Raising a lower bound a few operators at a time: two Se–Cl σ bonds and two lone pairs of the molecule Cl[Se](Cl)(Cl)Cl with its Se–Cl5 bond stretched to 2.80 Å

The molecule Cl₄Se (SMILES Cl[Se](Cl)(Cl)Cl, with its heavy atoms numbered from the left), with its Se–Cl5 bond stretched from 2.12 to 2.80 Å. Bond lengths in Å: Se–Cl3 2.12. We keep 8 electrons in 6 localized RHF/def2-SVP orbitals, and freeze the other 94. Filled in the mean field: 1 = σ(Se–Cl3), 2 = σ(Se–Cl5), 3 = p(Cl5), 4 = pz(Cl3). Empty: 5 = σ*(Se–Cl5), 6 = σ*(Se–Cl3).

Let a_p and b_p remove an up and a down electron from orbital p, and E_pq = a_p†a_q + b_p†b_q. Then H = Σ h_pq E_pq + ½ Σ (pq|rs) (E_pq E_rs − δ_qr E_ps) is defined by these rounded integrals, with h_pq = h_qp and (pq|rs) = (qp|rs) = (rs|pq). Any others are set to zero. That can drop small repulsion integrals, apart from their mean field, which we add to h. With that and the rounding, this H is only a model of the active space. Energies are in millihartree.
h11 = −2989, h22 = −2477, h33 = −2287, h44 = −2510, h55 = −2195, h66 = −2226, h12 = −35, h13 = −2, h15 = −8, h16 = 103, h23 = 20, h25 = 36, h26 = −34, h36 = 8, h56 = −29
(11|11) = 551, (11|22) = 246, (11|33) = 158, (11|44) = 416, (11|55) = 258, (11|66) = 427, (22|22) = 403, (22|33) = 354, (22|44) = 178, (22|55) = 347, (22|66) = 246, (33|33) = 531, (33|44) = 134, (33|55) = 309, (33|66) = 162, (44|44) = 533, (44|55) = 193, (44|66) = 353, (55|55) = 324, (55|66) = 256, (66|66) = 383
(12|12) = 7, (14|14) = 27, (15|15) = 7, (16|16) = 102, (23|23) = 17, (25|25) = 115, (26|26) = 9, (35|35) = 13, (46|46) = 16, (56|56) = 12
(11|12) = 5, (11|13) = 5, (11|15) = −4, (11|16) = −32, (11|23) = −5, (11|25) = 75, (11|26) = 9, (11|36) = −11, (11|56) = 9, (22|12) = 5, (22|13) = −3, (22|15) = 10, (22|16) = 46, (22|25) = −24, (22|36) = 4, (33|15) = 8, (33|16) = 17, (33|25) = −124, (33|26) = 3, (33|36) = 20, (33|56) = −4, (44|13) = 6, (44|15) = −9, (44|16) = −104, (44|23) = −4, (44|25) = 39, (44|26) = 7, (44|36) = −9, (44|56) = 9, (55|12) = 4, (55|15) = 6, (55|16) = 42, (55|25) = −5, (55|36) = 3, (55|56) = −4, (66|13) = 3, (66|15) = −4, (66|16) = −8, (66|25) = 72, (66|36) = −9
(12|15) = 6, (12|16) = 5, (12|25) = 5, (12|26) = 6, (12|56) = 7, (13|16) = −4, (14|46) = −17, (15|16) = 7, (15|26) = 6, (15|56) = 7, (16|25) = 25, (16|26) = −3, (16|56) = −5, (23|35) = −14, (23|56) = −3, (25|36) = −10, (26|56) = 9

E₀ is the lowest energy of this finite-basis H for 8 electrons with total spin 0. ⟨H⟩ is linear in the moments γ_pq = ⟨E_pq⟩ and Γ(pq|rs) = ⟨E_pq E_rs⟩ − δ_qr γ_ps, the spin-free one- and two-electron reduced density matrices (RDMs). As H is real, we can take the state to be real, with γ_pq = γ_qp and Γ(pq|rs) = Γ(rs|pq) = Γ(qp|sr). Minimizing ⟨H⟩ over all values of the moments that meet a chosen set of necessary conditions is a semidefinite program, and gives a lower bound (the variational 2-RDM method, or bootstrap).

Our operators are the excitations E_pq, the triplet excitations M_pq = √6 b_p†a_q, the singlet pairs S_pq = b_q a_p + b_p a_q, the triplet pairs T_pq = √6 a_q a_p, the hole pairs S† and T†, and c_p = √2 a_p and c†. The square roots only clear fractions. Averaging a state over all directions of its spin leaves γ and Γ unchanged, so we always do so, for trial states too. Then γ and Γ determine the averages of our operators' products. Normal ordering gives
⟨E_pq†E_rs⟩ = δ_pr γ_qs + Γ(qp|rs)
⟨M_pq†M_rs⟩ = 3δ_pr γ_qs − Γ(qp|rs) − 2Γ(qs|rp)
⟨S_pq†S_rs⟩ = Γ(pr|qs) + Γ(ps|qr)
⟨T_pq†T_rs⟩ = Γ(pr|qs) − Γ(ps|qr)
For holes, add 2δ_pq w_rs + 2δ_rs w_pq − δ_ps w_rq − δ_rq w_ps to each Γ(pq|rs), where w = δ − γ.

The N-representability conditions that we impose are:
- Sum rules, two for the number of electrons and one for the total spin: Σ γ_pp = 8, Σ_r Γ(pq|rr) = 7γ_pq and Σ_r Γ(pr|rq) = −2γ_pq.
- Box bounds: 0 ≤ γ_pp ≤ 2, 0 ≤ Γ(pp|qq) ≤ 4, and any other γ is within ±1 and Γ within ±2.
- ⟨A†A⟩ ≥ 0 for each single operator A above.
- The square O†O has ⟨O†O⟩ ≥ 0 for every real combination O of the operators in a chosen basis, so that their moment matrix ⟨A†B⟩ is positive semidefinite. It has a block for each type of operator, and the constant 1 counts as type E. Complete blocks give the P (S, T), Q (S†, T†) and G (E, M) conditions.

This H is small enough to diagonalize, so we do that first. To make a trial state, we take the main kets of the exact lowest state, and optimize and round their amplitudes. This trial state, which we don't normalize, gives an upper bound. In its kets, pq creates the singlet pair a_p†b_q† + a_q†b_p†, and pp creates a_p†b_p†.
ψ = 500|11 22 33 44⟩ − 126|11 33 44 55⟩ − 44|22 33 44 66⟩ + 12|33 44 55 66⟩ − 11|11 22 44 55⟩ − 10|11 22 33 66⟩ + 7|11 25 33 44⟩ + 7|11 25 36 44⟩ + 7|12 33 44 56⟩ − 5|11 22 36 44⟩ − 4|12 33 44 55⟩ − 4|16 25 33 44⟩ − 3|11 33 44 66⟩ + 3|11 33 55 66⟩ − 3|11 36 44 55⟩ − 3|12 33 44 66⟩ − 3|22 33 44 56⟩
Its energy is U ≈ −12706.876, and its correlation energy, counted from its first ket, is 41. The orbitals hold 1.98, 1.88, 2.00, 2.00, 0.12 and 0.02 electrons. By the gap we mean U minus the lower bound, and by a gain or loss a rise or fall of the lower bound. We also solve with complete blocks beforehand, and use that bound and E₀ to judge our progress and decide when to stop.

We start with the operators that come nearest to annihilating ψ, those whose ⟨A†A⟩ in ψ is under 0.5 times its average over all states with this number and spin:
Block E: all but the constant, E11, E22, E33, E44, E51, E52, E53, E54, E61, E62, E63 and E64
Block M: all but M51, M52, M53, M54, M61, M62, M63 and M64
Block S: S15, S16, S25, S26, S35, S36, S45, S46, S55, S56, S66
Block S†: all but S55†, S56† and S66†
Block T: all but T12, T13, T14, T23, T24 and T34
Block T†: all but T26† and T56†
Block c: c5, c6
Block c†: all but c5† and c6†
The bound is then −13403.

At each step we look for single operators or small groups that would rule out the current minimizer, and shortlist them, mainly by cheap estimates that use ψ. We try each candidate by solving again, and keep the one that raises the bound most per operator. Those that we show or work through are picked afterwards: the winner, and a sample that favours large gains and violations. Choices are made before rounding, and ties or very near ties are broken arbitrarily. Gains, losses and computed bounds follow from the rounded gaps, so a very small gain or loss shows as zero. Moments, matrix entries, weights and other diagnostics are each rounded from unrounded values, so they can disagree in the last digits, or show as zero when small. Numbers are computed in floating point unless they are called proved. Proved bounds are rounded outwards, and the windows between them come from the printed numbers, as do percentages. By the minimizer we mean the optimal moments, taken near their analytic centre if they aren't unique.

The dual solution is a certificate: it writes ⟨H⟩ as the bound plus nonnegative terms, such as weighted squares. A term's slack is its value in ψ, so the slacks add up to the gap and show where the bound, or ψ, falls short. In a tight certificate, an operator's square can therefore have a large weight only if the operator nearly annihilates ψ. A certificate's split into squares isn't unique, so squares that we quote in different places can come from different splits. In tables, O combines the new operators, and perhaps some already in the basis, so that its square has a negative average at the minimizer.

Step 1. The gap is 696. We try 24 candidates, and show 10.
Slack in each block or other part of the certificate, leaving out any that rounds to zero: box bounds 657, single operators 4, E 5, M 7, S† 22, T† 1.
Terms with most slack, taking at most one from each block: 102(2 + Γ(16|16)) has 186; 115(2 + Γ(25|25)) has 176; 50(2 + Γ(16|25)) has 97.
The off-diagonal moments that lower the minimizer's energy most, relative to ψ, are Γ(16|16) = −2 (−0.17 in ψ; coefficient 102 in ⟨H⟩, counting every term with this moment), Γ(25|25) = −2 (−0.47 in ψ; coefficient 115 in ⟨H⟩) and Γ(25|52) = −1.02 (0.00 in ψ; coefficient 115 in ⟨H⟩).
add | O | ⟨O†O⟩ | in ψ | gain
1 | E15 − 0.9 E26 + 1 | −2.6 | 1.0 | 4
E33 | E15 + 0.8 E33 | −2.5 | 2.6 | 4
E52 | E52 + 0.8 E16 + 0.8 E25 | −5.5 | 1.1 | 328
E53 | E53 − 0.9 E13 + 0.8 E35 | −2.7 | 1.8 | 10
E61 | E61 + 0.9 E15 + 0.9 E16 | −5.6 | 1.7 | 308
E64 | E46 + 0.8 E64 | −1.8 | 1.2 | 21
M51 | M51 − 0.8 M15 − 0.8 M16 | −17 | 5.6 | 116
M61 | M61 − 0.9 M15 − 0.9 M16 | −17 | 5.0 | 251
S11 | S11 + S55 + S66 | −12 | 3.5 | 154
S55† | S22† + S55† | −7.9 | 2.1 | 243
We keep E52, which moves an electron from σ(Se–Cl5) to σ*(Se–Cl5). To see why E25 and E52 go together, note that E25|11 33 44 55⟩ = E52|11 22 33 44⟩. These kets have amplitudes −126 and 500 in ψ, so they cancel in E25 + 0.25 E52. Its square averages to 0.0045 in ψ, against 0.12 for E25 alone. The new certificate has E52 in the square of E25 + 0.44 E52 + 0.43 E16 − 0.17 E36 + …, with weight 129, and its cross terms with E52 supply all of the coefficient 115 of Γ(25|25) in ⟨H⟩.

Step 2. The gap is 368. We try 24 candidates.
Terms with most slack: 102(2 + Γ(16|16)) has 186.
Off the diagonal, the energy is lowered most by Γ(25|33) = 0.81 (0.04 in ψ; coefficient −248 in ⟨H⟩), Γ(16|16) = −2 (−0.17 in ψ; coefficient 102 in ⟨H⟩) and Γ(25|52) = −0.34 (0.00 in ψ; coefficient 115 in ⟨H⟩).
As a check, we then solve for each operator not yet in block E, with these gains: the constant → 0; E11 → 0; E22 → 0; E33 → 0; E44 → 0; E51 → 60; E53 → 12; E54 → 0; E61 → 212; E62 → 49; E63 → 0; E64 → 22.
And for each not yet in block M: M51 → 58; M52 → 25; M53 → 20; M54 → 0; M61 → 227; M62 → 50; M63 → 0; M64 → 22.
And for each not yet in block S: S11 → 173; S12 → 28; S13 → 0; S14 → 0; S22 → 17; S23 → 0; S24 → 0; S33 → 18; S34 → 0; S44 → 27.
And for each not yet in block S†: S55† → 53; S56† → 51; S66† → 245.
And for each not yet in block T: T12 → 2; T13 → 0; T14 → 0; T23 → 0; T24 → 0; T34 → 0.
And for each not yet in block T†: T26† → 1; T56† → 17.
The best of these is also the best of our candidates. We keep S66†, which puts a singlet pair into σ*(Se–Cl3). Note that S11†|22 33 44 66⟩ = S66†|11 22 33 44⟩. These kets have amplitudes −44 and 500 in ψ, so they cancel in S11† + 0.088 S66†. Its square averages to 0.00031 in ψ, against 0.031 for S11† alone. The new certificate has S66† in the square of S11† + 0.19 S66† + 0.16 S44† + 0.09 S22† + …, with weight 136, and its cross terms with S66† supply all of the coefficient 102 of Γ(16|16) in ⟨H⟩.

Step 3. The gap is 123.1. We try 24 candidates, and show 11.
Slack by part: box bounds 91, E 12, M 4, S 1, S† 14, T† 1.
(a) The minimizer has Γ(15|16) = −2 (−0.01 in ψ; coefficient 14 in ⟨H⟩), Γ(11|11) = 1.94, Γ(55|66) = 0.17 and Γ(56|65) = −0.04. For O = S56 + 0.6 S11,
⟨O†O⟩ = [Γ(55|66) + Γ(56|65)] + 0.72Γ(11|11) + 2.4Γ(15|16) = 0.13 + 1.40 − 4.80 = −3.27, against 1.4 in ψ.
Adding S11 would constrain Γ(15|16) and Γ(15|15), whose box-bound terms have slack 28 + 14 = 42. It gains 39.8.
(b) The minimizer has γ11 = 1.94, γ55 = 0.59, Γ(11|55) = 1.12, Γ(11|66) = 0.14, Γ(15|51) = −0.56 and Γ(16|61) = −0.07. For O = M15 − 0.6 M61,
⟨O†O⟩ = [3γ55 − 2Γ(11|55) − Γ(15|51)] + 0.36[3γ11 − 2Γ(11|66) − Γ(16|61)] + 3.6Γ(15|16) = 0.09 + 2.02 − 7.20 = −5.09, against 2.1 in ψ.
Adding M61 would constrain Γ(15|16) and Γ(15|26), whose box-bound terms have slack 28 + 24 = 52. It gains 48.3.
(c) The minimizer has Γ(15|15) = −2 (0.00 in ψ; coefficient 7 in ⟨H⟩). For O = M15 − 0.7 M51,
⟨O†O⟩ = [3γ55 − 2Γ(11|55) − Γ(15|51)] + 0.49[3γ11 − 2Γ(11|55) − Γ(15|51)] + 4.2Γ(15|15) = 0.09 + 2.03 − 8.40 = −6.28, against 2.7 in ψ.
Adding M51 would constrain Γ(15|16), Γ(15|26) and Γ(15|15), whose box-bound terms have slack 28 + 24 + 14 = 66. It gains 61.8.
Gains from other candidates: the constant → 1.7; E11 → 1.6; E33 → 2.0; E51 → 60.9; E62 → 21.3; M62 → 20.2; S55† → 53.8; S56† → 55.6.
We keep M51, which moves an electron from σ(Se–Cl3) to σ*(Se–Cl5) and flips its spin. The new certificate has M51 in the square of M26 + 0.39 M16 − 0.24 M51 − 0.24 M12 + …, with weight 25, and its cross terms with M51 supply all of the coefficient 14 of Γ(15|16) in ⟨H⟩.

Step 4. The gap is 61.3. We try 24 candidates, and show 9.
Slack by part: box bounds 25, E 10, M 11, S† 14, T† 1.
Terms with most slack: 13(2 + Γ(35|35)) has 25; the square of S22† + 0.84 S11† + 0.36 S33† − 0.28 S25† + … with weight 27 has 9; the square of E25 + 0.43 E52 + 0.25 E16 − 0.19 E36 + … with weight 132 has 8.
Off the diagonal, the energy is lowered most by Γ(11|25) = −0.37 (0.04 in ψ; coefficient 150 in ⟨H⟩), Γ(16|44) = 0.16 (0.00 in ψ; coefficient −208 in ⟨H⟩), Γ(25|44) = −0.37 (0.04 in ψ; coefficient 78 in ⟨H⟩) and Γ(35|35) = −2 (−0.04 in ψ; coefficient 13 in ⟨H⟩).
The minimizer has Γ(15|26) = −1.14 (−0.01 in ψ; coefficient 12 in ⟨H⟩). For A = T12† and B = T56†,
⟨A†A⟩ = 6 − 3γ11 − 3γ22 + Γ(11|22) − Γ(12|21) = 0.06
⟨A†B⟩ = Γ(15|26) − Γ(16|25) = −1.10, ⟨B†B⟩ = 6 − 3γ55 − 3γ66 + Γ(55|66) − Γ(56|65) = 4.38
So O = A + 0.2B has ⟨O†O⟩ = −0.20, against 0.25 in ψ.
Adding T56† gains 1.6.
Other candidates:
add | O | ⟨O†O⟩ | in ψ | gain
E44 | E25 + 0.4 E52 + 0.1 E44 | −0.053 | 0.10 | 1.0
E53 | E35 + 0.7 E53 | −1.6 | 0.86 | 14.2
E62 | E15 + 0.5 E62 | −0.67 | 0.46 | 3.5
M53 | M35 − 0.7 M53 | −5.7 | 2.6 | 19.7
M62 | M15 − 0.2 M62 | −0.18 | 0.18 | 3.6
S33 | S55 + 0.7 S33 | −3.9 | 2.1 | 19.1
S55† | S33† + 0.7 S55† | −4.3 | 1.7 | 38.4
T26†, T56† | T12† − 0.6 T26† + 0.3 T56† | −0.59 | 0.68 | 2.6
We keep S55†, which puts a singlet pair into σ*(Se–Cl5). Note that S22†|11 33 44 55⟩ = S55†|11 22 33 44⟩. These kets have amplitudes −126 and 500 in ψ, so they cancel in S22† + 0.25 S55†. Its square averages to 0.0007 in ψ, against 0.24 for S22† alone. The new certificate has S55† in the square of S22† + 0.28 S55† + 0.2 S33† − 0.11 S25† + …, with weight 59, and its cross terms with S55† supply all of the coefficient 13 of Γ(35|35) in ⟨H⟩.

If a square averages to −v at the minimizer, forcing it up to zero should raise the bound by about kv²/2, where k is its stiffness. A new operator often gains more than that, since it allows other squares too. One extra solve gives the stiffness of every square: 1/k = gᵀ(∇²Φ)⁻¹g, where g is the gradient of that average with respect to the independent moments, and Φ = −μ Σ log det is the interior-point solver's barrier, summed over the blocks and scalar inequalities, at the central path's point with μ = gap/200. These estimates can be a poor guide, so we leave them out at steps where box bounds account for much of the gap, and out of a step's table, or its set of worked examples, if that has an estimate far above the gap.

Step 5. The gap is 22.87. We try 26 candidates, and show 11.
Slack by part: E 5.1, M 10.1, S 0.3, S† 6.3, T† 1.1.
The minimizer has γ66 = 0.16 (0.02 in ψ) and γ55 = 0.29 (0.12 in ψ). For A = T26†, B = T35† and C = T12†,
⟨A†A⟩ = 6 − 3γ22 − 3γ66 + Γ(22|66) − Γ(26|62) = 0.18
⟨A†B⟩ = Γ(23|65) − Γ(25|63) = 0.18, ⟨B†B⟩ = 6 − 3γ33 − 3γ55 + Γ(33|55) − Γ(35|53) = 0.10
⟨A†C⟩ = 3γ16 + Γ(12|26) − Γ(16|22) = 0.13, ⟨B†C⟩ = Γ(13|25) − Γ(15|23) = −0.01, ⟨C†C⟩ = 6 − 3γ11 − 3γ22 + Γ(11|22) − Γ(12|21) = 0.06
So O = A − 0.9B − 0.8C has ⟨O†O⟩ = −0.25, against 0.33 in ψ.
Adding T26† would give the enlarged matrix the lowest eigenvalue −0.11, whose eigenvector's square has stiffness 120, which suggests a gain of 0.73. It gains 1.28.
Other candidates:
add | lowest eigenvector of the enlarged matrix | eigenvalue −v | eigenvector's square in ψ | k | kv²/2 | gain
E33 | 0.6 E25 + 0.6 E16 − 0.3 E36 − 0.1 E33 + … | −0.033 | 0.058 | 620 | 0.34 | 0.86
E61 | 0.8 E16 − 0.3 E66 + 0.3 E25 + 0.2 E61 + … | −0.061 | 0.038 | 2000 | 3.7 | 4.57
E62 | 0.9 E15 + 0.4 E62 + 0.09 E65 + 0.06 E26 + … | −0.36 | 0.28 | 40 | 2.6 | 2.63
E63 | 0.9 E25 − 0.3 E13 − 0.2 E63 + 0.2 E52 + … | −0.072 | 0.074 | 340 | 0.88 | 2.33
M52 | 0.8 M16 + 0.4 M25 − 0.4 M52 − 0.2 M36 + … | −0.78 | 0.41 | 0.88 | 0.27 | 3.51
M52, M61 | 0.7 M16 + 0.6 M25 − 0.3 M52 − 0.3 M61 + … | −1.2 | 0.41 | 3.7 | 2.7 | 7.61
M61 | 0.8 M25 + 0.5 M16 − 0.3 M61 − 0.2 M11 + … | −0.49 | 0.67 | 25 | 3.0 | 4.82
S12 | 0.9 S56 + 0.4 S12 + 0.1 S15 + 0.06 S26 + … | −0.36 | 0.29 | 61 | 4.0 | 3.40
S23 | 0.7 S56 + 0.6 S26 + 0.2 S15 − 0.2 S23 + … | −0.025 | 0.056 | 1.2 | <0.01 | 0.00
S56† | 0.8 S12† + 0.4 S56† − 0.3 S23† + 0.2 S15† + … | −0.55 | 0.32 | 0.84 | 0.13 | 8.70
We keep S56†, which puts a singlet pair into σ*(Se–Cl5) and σ*(Se–Cl3).

Step 6. The gap is 14.17. We try 28 candidates.
As a check, we then solve for each operator not yet in block E, with these gains: the constant → 0.54; E11 → 0.42; E22 → 0.42; E33 → 0.87; E44 → 0.53; E51 → 0.22; E53 → 0.52; E54 → 0.00; E61 → 4.51; E62 → 0.08; E63 → 0.95; E64 → 0.00.
And for each not yet in block M: M52 → 0.91; M53 → 0.00; M54 → 0.00; M61 → 1.78; M62 → 0.10; M63 → 0.00; M64 → 0.00.
And for each not yet in block S: S11 → 1.40; S12 → 0.02; S13 → 0.03; S14 → 0.00; S22 → 0.14; S23 → 0.01; S24 → 0.00; S33 → 0.00; S34 → 0.00; S44 → 0.02.
And for each not yet in block T†: T26† → 0.21; T56† → 1.23.
The best of these is also the best of our candidates. We keep E61, which moves an electron from σ(Se–Cl3) to σ*(Se–Cl3). Note that E16|22 33 44 66⟩ = E61|11 22 33 44⟩. These kets have amplitudes −44 and 500 in ψ, so they cancel in E16 + 0.088 E61. Its square averages to 0.0018 in ψ, against 0.017 for E16 alone. The new certificate has E61 in the square of E16 + 0.2 E25 − 0.16 E36 + 0.14 E61 + …, with weight 145, and its cross terms with E61 supply 40 of the coefficient 102 of Γ(16|16) in ⟨H⟩.

Step 7. The gap is 9.66. We try 26 candidates, and show 7.
Terms with most slack: the square of E16 + 0.55 E25 − 0.44 E36 + 0.27 E52 + … with weight 75 has 1.6; the square of M56 − 0.53 M26 + 0.27 M11 − 0.27 M23 + … with weight 19 has 1.4; the square of S11† − 0.9 S12† − 0.6 S15† + 0.26 S22† + … with weight 39 has 1.3.
(a) The minimizer has Γ(22|33) = 3.65 (3.75 in ψ) and Γ(26|35) = −0.36 (−0.03 in ψ; coefficient 0 in ⟨H⟩). For A = T23† and B = T56†,
⟨A†A⟩ = 6 − 3γ22 − 3γ33 + Γ(22|33) − Γ(23|32) = 0.044
⟨A†B⟩ = Γ(25|36) − Γ(26|35) = 0.72, ⟨B†B⟩ = 6 − 3γ55 − 3γ66 + Γ(55|66) − Γ(56|65) = 5.41
So O = A − 0.1B has ⟨O†O⟩ = −0.046, against 0.042 in ψ.
Adding T56† would give eigenvalue −0.072 and stiffness 57, so we expect 0.15. It gains 0.58.
(b) The minimizer has Γ(25|36) = 0.360 (0.05 in ψ; coefficient −20 in ⟨H⟩), γ22 = 1.87, γ33 = 1.93, γ55 = 0.157, Γ(25|25) = −0.460, Γ(25|52) = −0.027, Γ(25|63) = −0.09 and Γ(36|63) = 0.01. For O = E25 + 0.2 E52 − 0.2 E63,
⟨O†O⟩ = [γ55 + Γ(25|52)] + 0.04[γ22 + Γ(25|52)] + 0.04[γ33 + Γ(36|63)] + 0.4Γ(25|25) − 0.4Γ(25|36) − 0.08Γ(25|63) = 0.130 + 0.074 + 0.078 − 0.184 − 0.144 + 0.007 = −0.039, against 0.069 in ψ.
Adding E63 would give eigenvalue −0.051 and stiffness 550, so we expect 0.72. It gains 2.19.
Gains from other candidates: E11, E33 and E63 → 4.43; M52 → 0.52; M61 → 0.44; S11 → 0.64; S22 → 0.11.
We keep E63, which moves an electron from p(Cl5) to σ*(Se–Cl3).

Step 8. The gap is 7.47. We try 30 candidates, and show 10.
The minimizer has Γ(26|65) = −0.024 (0.000 in ψ; coefficient 18 in ⟨H⟩) and Γ(26|35) = −0.14 (−0.03 in ψ; coefficient 0 in ⟨H⟩). For A = E26, B = E56, C = E23 and D = E53,
⟨A†A⟩ = γ66 + Γ(26|62) = 0.0270
⟨A†B⟩ = Γ(26|65) = −0.0237, ⟨B†B⟩ = γ66 + Γ(56|65) = 0.045
⟨A†C⟩ = γ36 + Γ(23|62) = 0.017, ⟨B†C⟩ = Γ(23|65) = 0.022, ⟨C†C⟩ = γ33 + Γ(23|32) = 0.14
⟨A†D⟩ = Γ(26|35) = −0.139, ⟨B†D⟩ = γ36 + Γ(35|56) = −0.070, ⟨C†D⟩ = Γ(23|35) = −0.06, ⟨D†D⟩ = γ33 + Γ(35|53) = 1.84
So O = A + 0.7B − 0.2C + 0.1D has ⟨O†O⟩ = −0.0083, against 0.025 in ψ.
Adding E53 would give eigenvalue −0.011 and stiffness 1900, so we expect 0.11. It gains 0.31.
Other candidates:
add | eigenvector | −v | in ψ | k | kv²/2 | gain
E11, E22, E33 | 0.6 E25 + 0.4 E11 + 0.4 E66 − 0.3 E33 + … | −0.046 | 0.0082 | 1200 | 1.3 | 3.90
E11, E33 | 0.7 E25 − 0.4 E33 + 0.4 E11 + 0.3 E16 + … | −0.041 | 0.014 | 930 | 0.78 | 2.24
E62 | 0.7 E26 − 0.5 E16 + 0.3 E56 + 0.05 E62 + … | −0.0036 | 0.015 | 2800 | 0.02 | 0.13
M52 | 0.6 M25 + 0.4 M36 − 0.4 M16 − 0.2 M52 + … | −0.035 | 0.014 | 120 | 0.07 | 0.14
M61 | 0.8 M16 + 0.3 M22 − 0.3 M55 − 0.1 M61 + … | −0.034 | 0.013 | 700 | 0.40 | 0.44
M62 | 0.6 M56 − 0.5 M26 − 0.4 M15 + 0.04 M62 + … | −0.0052 | 0.031 | 1700 | 0.02 | 0.08
S11 | 0.9 S66 − 0.4 S16 + 0.3 S25 + 0.1 S11 + … | −0.040 | 0.010 | 200 | 0.16 | 0.42
S11, S22 | 0.8 S66 + 0.5 S55 − 0.2 S16 + 0.2 S22 + … | −0.064 | 0.0081 | 120 | 0.25 | 0.59
T26† | 0.7 T16† − 0.4 T35† + 0.3 T13† + 0.2 T26† + … | −0.013 | 0.014 | 1000 | 0.08 | 0.24
We keep E11, E22 and E33. Note that E11|11 22 33 44⟩ = E33|11 22 33 44⟩. So this ket of ψ is annihilated by E11 − E33. Its square averages to 0.036 in ψ, against 4.0 for E11 alone. The new certificate has E33 in the square of E25 + 0.94 E11 + 0.86 E66 − 0.54 E33 + 0.26 E52 + …, with weight 50, and its cross terms with E33 supply −69 of the coefficient −248 of Γ(25|33) in ⟨H⟩.

Step 9. The gap is 3.57. We try 22 candidates, and show 7.
(a) The minimizer has Γ(15|26) = −0.11 (−0.01 in ψ; coefficient 12 in ⟨H⟩). For A = M16, B = M25, C = M52 and D = M61,
⟨A†A⟩ = 3γ66 − 2Γ(11|66) − Γ(16|61) = 0.061
⟨A†B⟩ = −2Γ(12|56) − Γ(16|52) = 0.019, ⟨B†B⟩ = 3γ55 − 2Γ(22|55) − Γ(25|52) = 0.38
⟨A†C⟩ = −2Γ(15|26) − Γ(16|25) = 0.29, ⟨B†C⟩ = −3Γ(25|25) = 1.41, ⟨C†C⟩ = 3γ22 − 2Γ(22|55) − Γ(25|52) = 5.57
⟨A†D⟩ = −3Γ(16|16) = 0.60, ⟨B†D⟩ = −2Γ(15|26) − Γ(16|25) = 0.29, ⟨C†D⟩ = −2Γ(12|56) − Γ(16|52) = 0.02, ⟨D†D⟩ = 3γ11 − 2Γ(11|66) − Γ(16|61) = 5.91
So O = A + 0.8B − 0.3C − 0.1D has ⟨O†O⟩ = −0.12, against 0.041 in ψ.
Adding M52 and M61 would give eigenvalue −0.088 and stiffness 120, so we expect 0.46. They gain 0.88, and separately they gain 0.16 and 0.11.
(b) The minimizer has Γ(15|26) = −0.11 (−0.01 in ψ; coefficient 12 in ⟨H⟩) and Γ(22|55) = 0.034 (0.005 in ψ). For A = M25, B = M16 and C = M52,
⟨A†A⟩ = 3γ55 − 2Γ(22|55) − Γ(25|52) = 0.378
⟨A†B⟩ = −2Γ(12|56) − Γ(16|52) = 0.019, ⟨B†B⟩ = 3γ66 − 2Γ(11|66) − Γ(16|61) = 0.061
⟨A†C⟩ = −3Γ(25|25) = 1.408, ⟨B†C⟩ = −2Γ(15|26) − Γ(16|25) = 0.285, ⟨C†C⟩ = 3γ22 − 2Γ(22|55) − Γ(25|52) = 5.57
So O = A + 0.8B − 0.3C has ⟨O†O⟩ = −0.033, against 0.050 in ψ.
Adding M52 would give eigenvalue −0.037 and stiffness 120, so we expect 0.08. It gains 0.16.
Gains from other candidates: the constant → 0.42; E44 → 0.42; E53 → 0.09; S11 → 0.16; T56† → 0.25.
We keep M52 and M61. The new certificate has M61 in the square of M16 + 0.17 M66 + 0.12 M11 − 0.1 M61 + …, with weight 70, and its cross terms with M61 supply 40 of the coefficient 102 of Γ(16|16) in ⟨H⟩.

Steps 10 to 12, showing only what we keep:
step | gap | add | O | ⟨O†O⟩ | in ψ | gain
10 | 2.692 | 1 | E33 + 0.9 E55 + 0.88 E22 − 0.71 E11 − 0.6 E66 − 2.32 | −0.0065 | 0.0050 | 0.380
11 | 2.312 | S22 | S55 + S66 + 0.3 S22 | −0.11 | 0.043 | 0.341
12 | 1.971 | T26†, T56† | T23† − T35† + 0.2 T26† − 0.05 T56† | −0.017 | 0.010 | 0.414

With 16 operators added, the bound is −12708.433 and the gap is 1.557. We stop here, because little is left to gain in this way.

To judge what completing one block would gain, we can add up kv²/2 over the negative eigenvectors that it would have at the last minimizer:
block | lowest eigenvalue | Σ kv²/2 | gain
E | −0.0014 | 0.015 | 0.134
M | −0.0033 | 0.012 | 0.069
S | −0.020 | 0.19 | 0.227
T | 0.0075 | 0 | 0.000
Completing every block, which gives all of P, Q and G, would leave a gap of 1.213. Adding the T1 and T2 conditions as well, ⟨O†O + OO†⟩ ≥ 0 for every cubic O, would leave 0.151.

The sum-of-squares certificate for the conditions that we chose, rounded to rational numbers and verified in exact arithmetic, proves E₀ ≥ −12708.434. These are some of its main squares:
weight | operator | slack
235 | E16 + 0.27 E22 + 0.26 E55 − 1.14 + … | 0.14
130 | E25 − 0.73 E33 − 0.55 E22 + 2.18 + … | 0.15
62 | M16 + 0.18 M66 − 0.11 M26 − 0.09 M61 + … | 0.11
51 | S11† − 0.38 S16† + 0.13 S12† − 0.13 S36† + … | 0.04
30 | S22† + 0.25 S55† + 0.16 S15† + 0.1 S25† + … | 0.07
15 | E12 + 0.88 E22 + 0.86 E55 − 1.71 + … | 0.36
The sum E22 + E55 counts the electrons in σ(Se–Cl5) and σ*(Se–Cl5) together, and that number fluctuates much less than its parts: its variance is 0.0022 in ψ, against 0.23 for E22 alone.

With the trial state, we have proved −12708.434 ≤ E₀ ≤ −12706.876, a window of 1.558, or 3.8% of ψ's correlation energy. Our earlier diagonalization gave E₀ ≈ −12707.019, so the lower bound is off by 1.415 and the upper by 0.143.